The lowest energy per electron in the attractive Hubbard model on a chain with four-rings and four sites per cell

Spin-½ electrons move on an infinite one-dimensional lattice with sites A, B, C and D in each cell. Each cell's bonds, with the far end's cell offset in brackets, are of three types:
  α: A–B, A–D
  β: B–C, C–D
  γ: A–A(1)
Coordination numbers are 4 for A, and 2 for B, C and D.

  H = −Σ_bonds t T_ij + Σ_sites U d_i,

with T_ij = Σ_σ (c†_iσ c_jσ + h.c.), n_i = n_i↑ + n_i↓ and d_i = n_i↑ n_i↓. Here t = 1 and U = −1. What is the least x = x_c for which H + xN ≥ 0 at every electron number N? Then −x_c is the infimum of the energy per electron.

Bounds are rounded outwards (lower ones down, upper ones up), and Lanczos's values of Δ up; a tiny safety margin can shift even round values. Percentages come from the printed bounds.

A lower bound on x_c. A pair of energy Δ shows that x_c ≥ −Δ/2. At wave number k the one-electron levels solve ε⁴ + (2 cos k)ε³ − 4ε² − (4 cos k)ε = 0. Apply 4 c†_A↑ c†_A↓ + c†_B↑ c†_B↓ + c†_D↑ c†_D↓, summed over the cells R with phase exp(ikR) at k = 0, to the empty lattice. Lanczos's recursion from this state has the diagonal elements −1, 0, −4/553, ≈−0.0064422, ≈0.0062379 and squared couplings 116/9, 2765/261, ≈8.5913, ≈8.8045. Numbers marked ≈ are rounded from exact fractions, which the later steps use. Two vectors give Δ = −0.5 − √(0.25 + 116/9) ≤ −4.1247, and further ones −5.1573, −5.5241 and −5.6884.
A larger basis has every configuration, up to translation, that H reaches in a few steps from a pair within one site. With 144 of them, the lowest Δ is about −5.812 at k = 0, −5.727 at π/6, −5.493 at π/3, −5.166 at π/2, −4.854 at 2π/3, −4.698 at 5π/6 and −4.661 at π. At k = 0 the proved bounds are:
steps | configurations | x_c is at least
1 | 14 | 2.0691
2 | 28 | 2.5934
3 | 50 | 2.7694
4 | 80 | 2.8519
6 | 144 | 2.9057
9 | 240 | 2.9223
12 | 336 | 2.9258
One electron at k = 0 has energy at most −2.9032, so x_c ≥ 2.9032, which is no better.

An upper bound. Spread the terms of one cell of H + xN over equivalent places in a cluster operator h, or in several (I, II, …). The whole is then a positive sum of symmetric copies of these, so if the empty state is lowest in each, it is an exact ground state. The table has the least x for which this was proved, with each type of term's total shared equally and with the shares optimized. In equal sharing, each of several clusters counts once for every symmetric copy that it has per cell. The equivalent sites are B ~ D. Sites are named by position, so B1 is site B of cell 1.
row | sites | bonds | equal weights | optimized | excess over 2.9258 | seconds
(a) | A0 B0; B0 C0; A0 A1 | 1α; 1β; 1γ | 4.258 | 3.103 | 6.1% | <0.1
(b) | A0 B0 C0; A0 B0 A1 | 1α 1β; 1α 1γ | 3.317 | 3.084 | 5.4% | 0.1
(c) | A0 B0 C0 A1 | 1α 1β 1γ | 3.206 | 3.077 | 5.2% | <0.1
(d) | A0 B0 C0 D0 A1 | 2α 2β 1γ | 3.190 | 3.065 | 4.8% | <0.1
(e) | A0 B0 C0 D0 A1 B1 | 3α 2β 1γ | 3.108 | 3.055 | 4.4% | 0.2
(f) | A0 A1 B1 C1 D1 A2 | 2α 2β 2γ | 3.594 | 3.021 | 3.3% | 0.2
(g) | A0 B0 C0 D0 A1 B1 D1 | 4α 2β 1γ | 3.101 | 3.046 | 4.1% | 0.7
(h) | A0 B0 A1 B1 C1 D1 A2 | 3α 2β 2γ | 3.399 | 3.016 | 3.1% | 0.8
(i) | A0 B0 C0 D0 A1 B1 C1 D1 | 4α 4β 1γ | 3.043 | 3.043 | 4.0% | 3

Row (a), with sites numbered from 1 as listed, has bonds α 12 in I, β 12 in II and γ 12 in III. At x = 3.11, take
  h on I = −2 T_12 + 0.083 d_1 − 2.224 d_2 + 0.817 n_1 + 4.923 n_2.
  h on II = −2 T_12 + 0.224 d_1 − d_2 + 1.297 n_1 + 3.11 n_2.
  h on III = −T_12 − 1.083(d_1 + d_2)/2 + 2.293(n_1 + n_2)/2.
With 1, 2, … electrons the lowest levels are all positive: about 0.004, 0.008, 5.35, 9.34 on I; 0.008, 0.02, 4.20, 8.04 on II; 0.15, 0.004, 1.90, 3.50 on III. So x_c ≤ 3.11. The table's 3.103 has a separate certificate, not shown, with less rounded coefficients.

Row (c) has bonds α 12, β 23, γ 14. At x = 3.08, take
  h = −2 T_12 − 2 T_23 − T_14 − 1.005 d_1 + 0.005 d_4 − 2 d_2 − d_3 + 2.183 n_1 + 0.897 n_4 + 6.16 n_2 + 3.08 n_3.
The levels are all positive: about 0.09, 0.004, 1.47, 2.77, 5.29, 7.44, 14.61, 20.64. So x_c ≤ 3.08. The table's 3.077 has a separate certificate.

Row (f) has bonds α 23 25, β 34 45, γ 12 26. At x = 3.03, take
  h = −2(T_23 + T_25)/2 − 2(T_34 + T_45)/2 − (T_12 + T_26)/2 − 0.225(d_1 + d_6)/2 − 0.775 d_2 − 2(d_3 + d_5)/2 − d_4 + 0.984(n_1 + n_6)/2 + 2.046 n_2 + 6.06(n_3 + n_5)/2 + 3.03 n_4.
The levels are all positive: about 0.05, 0.008, 0.47, 0.87, 1.80, 2.60, 5.01, 7.03, 9.84, 12.14, 16.34, 20.24. So x_c ≤ 3.03. The table's 3.021 has a separate certificate.

Row (h) is best, and equal weights reach only 3.043. Result: 2.9258 ≤ x_c ≤ 3.016. So no larger complex can lie more than 0.0902 per electron below the best of the trial states. The upper bound comes from row (h), by a separate certificate that is not shown.